The best order of 5 unequal parallel dipoles in a linear harmonic trap

5 classical particles move on the x axis: 2 of kind A (moment q = 3, trap energy 1.5x²) and 3 of kind B (moment q = 4, trap energy 2x²). A pair at distance r adds qq′/r³. Find the order in the ground state, and enclose its energy E₀.

Bounds, including the cost of other orders, are rounded outwards (lower ones down, upper ones up), and the closest rival's energy down and its slack up. Percentages come from the printed bounds.

Clusters first. Write each trap energy as kx²/2. The k total 18, so Lagrange's identity bounds the trap energy below by Σ_pairs kk′r²/36, and each pair can be minimized alone.
pair | number | energy | best r | minimum
AA | 1 | (1/4)r² + 9/r³ | 2.221 | 2.0547
AB | 6 | (1/3)r² + 12/r³ | 2.221 | 2.7396
BB | 3 | (4/9)r² + 16/r³ | 2.221 | 3.6528
So E₀ ≥ 29.45. The sum of a triple's three such pair energies has the minimum (certified as below) ABA 9.670 (×3), ABB 11.871 (×6), BBB 14.470 (×1). Each pair lies in 3 triples, and dividing the total by 3 gives E₀ ≥ 38.23. The 5 clusters of 4, divided by 3, give 46.28.

In a fixed order each pair energy is convex in x′ − x, so it lies above its tangent at trial positions, a constant force 3qq′/r⁴. The particles then decouple. With G the net force on one from the others, minimizing kx²/2 − Gx gives E ≥ E_trial − Σ (kx − G)²/(2k) for that whole order. Take ABBBA at −2.86, −1.4, 0, 1.4, 2.86. For each later particle, a row gives the distance, the pair energy and the force on that particle.
A₁ | 1.46, 3.85587, 7.923 | 2.86, 0.51296, 0.538 | 4.26, 0.15522, 0.109 | 5.72, 0.04809, 0.025
B₂ | 1.4, 5.8309, 12.495 | 2.8, 0.72886, 0.781 | 4.26, 0.15522, 0.109
B₃ | 1.4, 5.8309, 12.495 | 2.86, 0.51296, 0.538
B₄ | 1.46, 3.85587, 7.923
particle | G | kx | slack
A₁ | −8.595 | −8.58 | 3.75×10⁻⁵
B₂ | −5.462 | −5.6 | 0.00238
B₃ | 0 | 0 | 0
B₄ | 5.462 | 5.6 | 0.00238
A₅ | 8.595 | 8.58 | 3.75×10⁻⁵
The rows' pair energies sum to 4.57214 + 6.71498 + 6.34386 + 3.85587, and the trap adds 32.37880. The minimum for ABBBA is therefore in [53.8608, 53.8657].

trial for ABBBA | lower | upper | gap/E₀
equal spacing 1.4 from −2.8, matched to the equilibrium | 52.3 | 54.0 | 3.2%
equilibrium rounded to 0.1 | 53.49 | 53.91 | 0.78%
equilibrium rounded to 0.01 | 53.8608 | 53.8657 | 0.0091%
equilibrium rounded to 0.001 | 53.865291 | 53.865321 | 5.6×10⁻⁵%
Measured from the final upper bound, the cluster bounds leave 45%, 29% and 14%.

The closest rival, AABBB, taken at −2.95, −1.6, −0.28, 1.1, 2.6, has the unbalanced forces −0.159, 0.278, −0.246, 0.165, −0.067, so it can't go below its energy less its slack, 55.017 − 0.029 = 54.988. Certifying all 6 orders (up to reflection) at their equilibria, in interval arithmetic, took 0.01 s.
rank | order | spacings | E, at least
1 | ABBBA | 1.46, 1.40, 1.40, 1.46 | 53.865317
2 | AABBB | 1.36, 1.32, 1.38, 1.50 | 55.01
3 | ABBAB | 1.46, 1.39, 1.30, 1.39 | 55.17
4 | ABABB | 1.45, 1.30, 1.29, 1.49 | 55.51
5 | BABAB | 1.39, 1.30, 1.30, 1.39 | 56.51
6 | BAABB | 1.38, 1.21, 1.28, 1.49 | 56.90
The first equilibrium's energy is at most 53.865318. So 53.865317 ≤ E₀ ≤ 53.865318, and the ground state is ABBBA. Any inequivalent order costs at least 1.1 more, about 2.0% of E₀.